Weighted clusters for the spin-1/2 Heisenberg model on the frustrated bilayer J₁–J₂ square lattice, J = (1, 1, 1, 1, 1)

Spins 1/2 sit on the infinite frustrated bilayer J₁–J₂ square lattice. Its 2D cell has two sites (A1, A2), and A1(1,0) is A1 shifted by (1,0) cells. Each cell's 17 bonds form five symmetry classes:
class 1, J₁ = 1: A1–A1(1,0), A1–A1(0,1), A2–A2(1,0), A2–A2(0,1) (in a layer, making separate nets)
class 2, J₂ = 1: A1–A1(1,1), A1–A1(1,−1), A2–A2(1,1), A2–A2(1,−1) (in a layer, making separate nets)
class 3, J₃ = 1: A1–A2 (rungs, making dimers)
class 4, J₄ = 1: A1–A2(1,0), A1–A2(−1,0), A1–A2(0,1), A1–A2(0,−1) (diagonals between the layers, making separate nets)
class 5, J₅ = 1: A1–A2(1,1), A1–A2(1,−1), A1–A2(−1,1), A1–A2(−1,−1) (diagonals between the layers, making separate nets)
H = Σ J Sᵢ·Sⱼ counts each bond once, with ħ = 1. Bound the ground-state energy per site, e.

Bounds are rounded outwards (lower ones down, upper ones up), and a tiny safety margin can shift even round values. Gaps and percentages come from the printed numbers.

Let c₁, c₂, c₃, c₄, c₅ be the means of ⟨S·S⟩ over each class. Then e = 2c₁ + 2c₂ + 0.5 c₃ + 2c₄ + 2c₅. Adding angular momenta shows −c₃ ≥ −1/4 on a bond, 4c₂ + 4c₅ ≥ −5/2 on an eight-arm star and 6c₁ + 3c₂ + 3c₃ + 6c₄ + 3c₅ ≥ −9/4 on a 7-site simplex (A1, A2, A1(1,0), A1(0,−1), A2(1,0), A2(0,−1), A1(1,−1)). Multiplying by 0.5, 0.25 and 1/3 and summing gives e ≥ −1.5000.

Any state bounds e from above. These repeat a unit along the given cell vectors, perhaps with commuting or disjoint gates on top, so that interval arithmetic can evaluate them on the infinite lattice.
optimized unit | repeated by | e ≤
four unentangled spins | (1,0) (0,2) | −0.875 + 10⁻⁶
four spins with 34 commuting gates exp(−iθSᶻSᶻ), one a bond, in local axes | (1,0) (0,2) | −1.0242
one 16-site cluster | (2,2) (2,−2) | −0.9753
one 16-site cluster joined by four 4-site gates | (2,2) (2,−2) | −1.0033

For Anderson's cluster bound, spread one cell's total couplings, 4 for c₁, 4 for c₂, 1 for c₃, 4 for c₄ and 4 for c₅, over the matching terms in a cluster, to make an operator W. Averaged over its symmetry copies, ⟨W⟩ = 2e in the ground state, so e ≥ λ/2 for its lowest eigenvalue λ. The weights can be tuned, and other terms added with weights that cancel over equivalent places, since neither changes that average. These are six of 50 clusters tried with tuned weights, each the best trade-off of bound and simplicity in its size range, except III, picked as a weaker contrast:
I, a 6-site simplex: A1, A2, A1(1,0), A1(0,−1), A2(1,0), A2(0,−1)
II, a 6-site simplex with two of its 26 neighbours: A1, A2, A2(1,0), A2(0,−1), A1(1,−1), A2(1,−1), A2(−1,1), A2(2,−2)
III, an 8-site simplex: A1, A2, A1(1,0), A1(0,−1), A2(1,0), A2(0,−1), A1(1,−1), A2(1,−1)
IV, a 5-site simplex with six of its 25 neighbours: A1, A2, A1(1,0), A2(1,0), A2(0,−1), A2(1,−1), A1(0,−1), A1(1,−1), A2(0,1), A2(1,1), A1(0,1)
V, a 5-site simplex with eight of its 27 neighbours: A1, A2, A2(1,0), A2(0,−1), A1(1,−1), A1(1,0), A1(0,−1), A2(−1,0), A2(0,1), A2(1,1), A2(−1,−1), A1(1,1), A1(−1,−1)
VI, a 7-site simplex with nine of its 25 neighbours: A1, A2, A1(1,0), A1(0,−1), A2(1,0), A2(0,−1), A1(1,−1), A2(−1,1), A1(−1,0), A1(0,1), A2(−1,0), A2(0,1), A1(1,1), A1(−1,−1), A2(1,1), A2(−1,−1)

The table has certified lower bounds on e, with the number of free weights in brackets. The gap is from a row's best bound to the best trial state's energy, relative to that energy's magnitude, 1.0242.
cluster | sites | bonds by class | equal weights | tuned weights | added pair terms | added four-site terms | gap | seconds
I | 6 | 4+2+3+4+2 | −2.0417 | −1.8751 (1) | none free | none free | 83% | <0.1
II | 8 | 4+5+2+4+4 | −1.8447 | −1.6494 (4) | none free | −1.6494 (5) | 61% | 0.3
III | 8 | 8+4+4+8+4 | −1.8751 | none free | none free | none free | 83% | 0.2
IV | 11 | 12+7+5+12+7 | −1.5495 | −1.4061 (38) | −1.4032 (46) | not run | 37% | 3
V | 13 | 14+10+5+14+9 | −1.4341 | −1.3178 (24) | −1.3124 (32) | not run | 28% | 6
VI | 16 | 20+14+7+20+14 | −1.3219 | −1.2404 (18) | −1.2367 (26) | not run | 21% | 33
On VI, tuned weights close 27% of the gap from −1.3219 and added pair terms 1.2%.

Number the sites of II from 1 to 8. Each row's terms share its weight evenly.
for | terms | equal weight | mean in a ground state of that W | tuned weight
c₁ | 2–3, 2–4, 3–6, 4–6 | 4 | −0.351 | 4
c₂ | 1–5 | 0.8 | −0.008 | 1.27
c₂ | 2–6 | 0.8 | 0.067 | 1.25
c₂ | 2–7, 6–8 | 1.6 | −0.423 | 0.89
c₂ | 3–4 | 0.8 | 0.250 | 0.59
c₃ | 1–2, 5–6 | 1 | 0.246 | 1
c₄ | 1–3, 1–4, 3–5, 4–5 | 4 | −0.271 | 4
c₅ | 1–6, 2–5 | 2 | 0.024 | 2.8
c₅ | 1–7, 5–8 | 2 | −0.533 | 1.2
Equal weights let c₂ be −0.423 on 2–7 but 0.250 on the equivalent 3–4. Tuning gives these two terms the weights 0.45 and 0.59, and both means become −0.321 in a mixture of the tuned W's lowest states. For total Sᶻ = 0, 1, 2, 3, 4, W's lowest levels are −3.2987, −3.2290, −2.3498, 0.2859, 4.2500. With these rounded weights, interval Cholesky factorization proves W ≥ −3.2988, so e ≥ −1.6494.

The best lower bound is the table's entry for VI with added pair terms, whose certificate isn't printed. So −1.2367 ≤ e ≤ −1.0242, which is 0.1492 to 0.3617 below the unentangled state's −0.875. Diagonalizing 20 sites with periods (3,−1) (1,3) gives an uncertified −0.6250, which the upper bound rules out for the infinite lattice.
uncertified mean | optimum of cluster VI | best trial state | difference × coefficient in e
c₁ | −0.0162 | −0.0100 | 0.0124
c₂ | −0.3242 | −0.2773 | 0.0938
c₃ | 0.2500 | 0.2500 | 0.0000
c₄ | −0.0162 | −0.0100 | 0.0124
c₅ | −0.3242 | −0.2773 | 0.0938
The last column adds up to 0.2124, which differs from cluster VI's gap of 0.2125 owing to rounding.

Retuning cluster V, without added terms, at other values of J₅ gives these bounds, beside some of its uncertified means:
J₅ | e ≥ | c₅
0.25 | −0.9312 | −0.02
0.5 | −1.0081 | −0.25
0.75 | −1.1530 | −0.32
1.25 | −1.4881 | −0.34
1.5 | −1.6612 | −0.35
2 | −2.0156 | −0.36
Used as a trial state at another J₅, the original ground state has energy e + (2c₅)(J₅ − 1), which can't be below that row's bound. Since e ≤ −1.0242, J₅ = 2 gives c₅ ≥ (−2.0156 + 1.0242)/2 ≥ −0.496 and J₅ = 0.25 gives c₅ ≤ (−0.9312 + 1.0242)/(−1.5) ≤ −0.062.